Bounds on the magnetization curve of the spin-1/2 Heisenberg antiferromagnet on the triangle-decorated hyperoctagon lattice, J = (1, 2/3)

Spins 1/2 sit on the infinite hyperoctagon lattice with an extra site joined to both ends of every bond. Its 3D cell has ten sites (A1 to A4, B1 to B6), and A3(0,1,0) is A3 shifted by (0,1,0) cells. Each cell's 18 bonds form two symmetry classes:
class 1, J₁ = 1: A1–A2, A1–A3(0,1,0), A1–A4(0,0,−1), A2–A3, A2–A4, A3–A4(1,0,0) (original bonds, making a connected net)
class 2, J₂ = 2/3: A1–B1, A1–B2(0,1,0), A1–B4(0,0,−1), A2–B1, A2–B3, A2–B6, A3–B2, A3–B3, A3–B5, A4–B4, A4–B5(−1,0,0), A4–B6 (making a connected net)
H = Σ J Sᵢ·Sⱼ − h Σ Sᶻᵢ counts each bond once, with ħ = 1. Bound the ground-state energy per site e at every h ≥ 0, and the field h* at which all spins become polarized.

Decimal bounds and ranges are rounded outwards (lower ends down, upper ends up), the cone's coefficient of sin²θ up and its highest h down. Gaps and the trial energy's size come from the rounded bounds.

Let c₁, c₂ be the mean of ⟨S·S⟩ over each class, and m that of ⟨Sᶻ⟩, which by site letter is m = (2/5)m(A) + (3/5)m(B). Then e = (3/5)c₁ + (4/5)c₂ − hm. A piece with total spin T has Tᶻ ≤ T, so any rising line under its levels, plotted against T, is an operator inequality in Tᶻ. Averaged over the piece's symmetry copies, it holds for these means in any state. S₁, S₂, … are a piece's spins as listed, and a sum of spins shares its letter with its quantum number.

The bond A1–A2 has levels −3/4, 1/4 at T = 0, 1, so c₁ ≥ max[−3/4, 2m(A) − 3/4].
The bond A1–B1 likewise gives c₂ ≥ max[−3/4, m(A) + m(B) − 3/4].
(a) On the triangle {A1, A2, B1}, T = S₁+S₂+S₃ gives S₁·S₂ + S₁·S₃ + S₂·S₃ = (1/2)T(T+1) − 9/8. Its lowest level for each T is −3/4, 3/4 at T = 1/2, 3/2, and Tᶻ averages to 2m(A) + m(B). So
  c₁ + 2c₂ ≥ max[−3/4, 3m(A) + (3/2)m(B) − 3/2].
(b) On the three-arm star {A1, A2, A3(0,1,0), A4(0,0,−1)}, K = S₂+S₃+S₄ and T = S₁+K give S₁·K = (1/2)T(T+1) − (1/2)K(K+1) − 3/8. Its lowest level for each T is −3/4, −5/4, 3/4 at T = 0, 1, 2, and Tᶻ averages to 4m(A). So
  3c₁ ≥ max[−5/4, 8m(A) − 13/4].

Minimizing e under these, with c₁ ≤ 1/4, c₂ ≤ 1/4, |m(A)| ≤ 1/2 and |m(B)| ≤ 1/2, gives a broken line:
h | optimal c₁, c₂ | optimal m(A), m(B) | e ≥
0 to 3 | −5/12, −1/6 | 0, 1/2 | −23/60 − (3/10)h
3 to 4 | −5/12, 1/12 | 1/6, 1/2 | −11/60 − (11/30)h
above 4 | 1/4, 1/4 | 1/2, 1/2 | 7/20 − (1/2)h
As e is concave in h, and its slope is at least −1/2, only the corners need proof, each by a positive combination of the inequalities:
  h = 0: e = (2/5)(c₁ + 2c₂) + (1/5)c₁ ≥ −3/10 − 1/12 = −23/60
  h = 3: e = (6/5)(−m(B)) + (1/5)(2c₁ + 4c₂ − 6m(A) − 3m(B)) + (1/5)c₁ ≥ −3/5 − 3/5 − 1/12 = −77/60
  h = 4: e = (9/5)(−m(B)) + (1/5)(c₁ − 2m(A)) + (1/5)(2c₁ + 4c₂ − 6m(A) − 3m(B)) ≥ −9/10 − 3/20 − 3/5 = −33/20

Trial states give upper bounds. In the cone state the spins have azimuth 0° at A1, 140° at A2, 0° at A3, 0° at A4, 250° at B1, 110° at B2, 250° at B3, 250° at B4, 250° at B5, 250° at B6, advancing by 140°, 140° and 140° per cell along the axes, and one polar angle θ. So e ≤ −0.1833 sin²θ + (7/20) cos²θ − (1/2)h cos θ, which is least at cos θ ≈ 0.4688 h, up to 1.
State 1 has A1 and A2 down and the rest up: c₁ = −1/12, c₂ = 0 and m = 3/10, so e ≤ −1/20 − (3/10)h.
State 2 has A1 down and the rest up: c₁ = 0, c₂ = 1/8 and m = 2/5, so e ≤ 1/10 − (2/5)h.
State 3 has all spins up: c₁ = 1/4, c₂ = 1/4 and m = 1/2, so e ≤ 7/20 − (1/2)h.

The pieces are added one at a time below. Gaps are relative to 0.183, the size of the trial energy at h = 0. The last column is what the inequalities allow once e is at most the trial energy, before that is rounded.
h | e ≥ from bonds | with (a) | with (b) | e ≤ | gap | m over its saturated value
0 | −1.050 | −0.450 | −0.384 | −0.183 (cone) | 110% | ≤ 0.74
1 | −1.150 | −0.750 | −0.684 | −0.350 (state 1) | 183% | ≤ 0.87
2 | −1.250 | −1.050 | −0.984 | −0.700 (state 2) | 155% | 0.31 to 0.95
3 | −1.550 | −1.350 | −1.284 | −1.150 (state 3) | 73% | 0.51 to 1.00

Above h = 4 the lower bound equals the polarized state's energy, so h* ≤ 4. The cone is lower than that state up to h = 2.133. Small tilts εu, with u = −1, 1, −1, −1, 0, 0, 0, 0, 0, 0 on A1, A2, A3, A4, B1, B2, B3, B4, B5, B6 and reversed with each step along the first, second or third axis, do better. As Σ(uᵢ − uⱼ)² is 24 and 12 by class, they change a cell's energy by ε²/2 times hΣSᵢuᵢ² − ΣJSᵢSⱼ(uᵢ − uⱼ)² = 2h − 8, which is negative for h < 4. So h* = 4 exactly.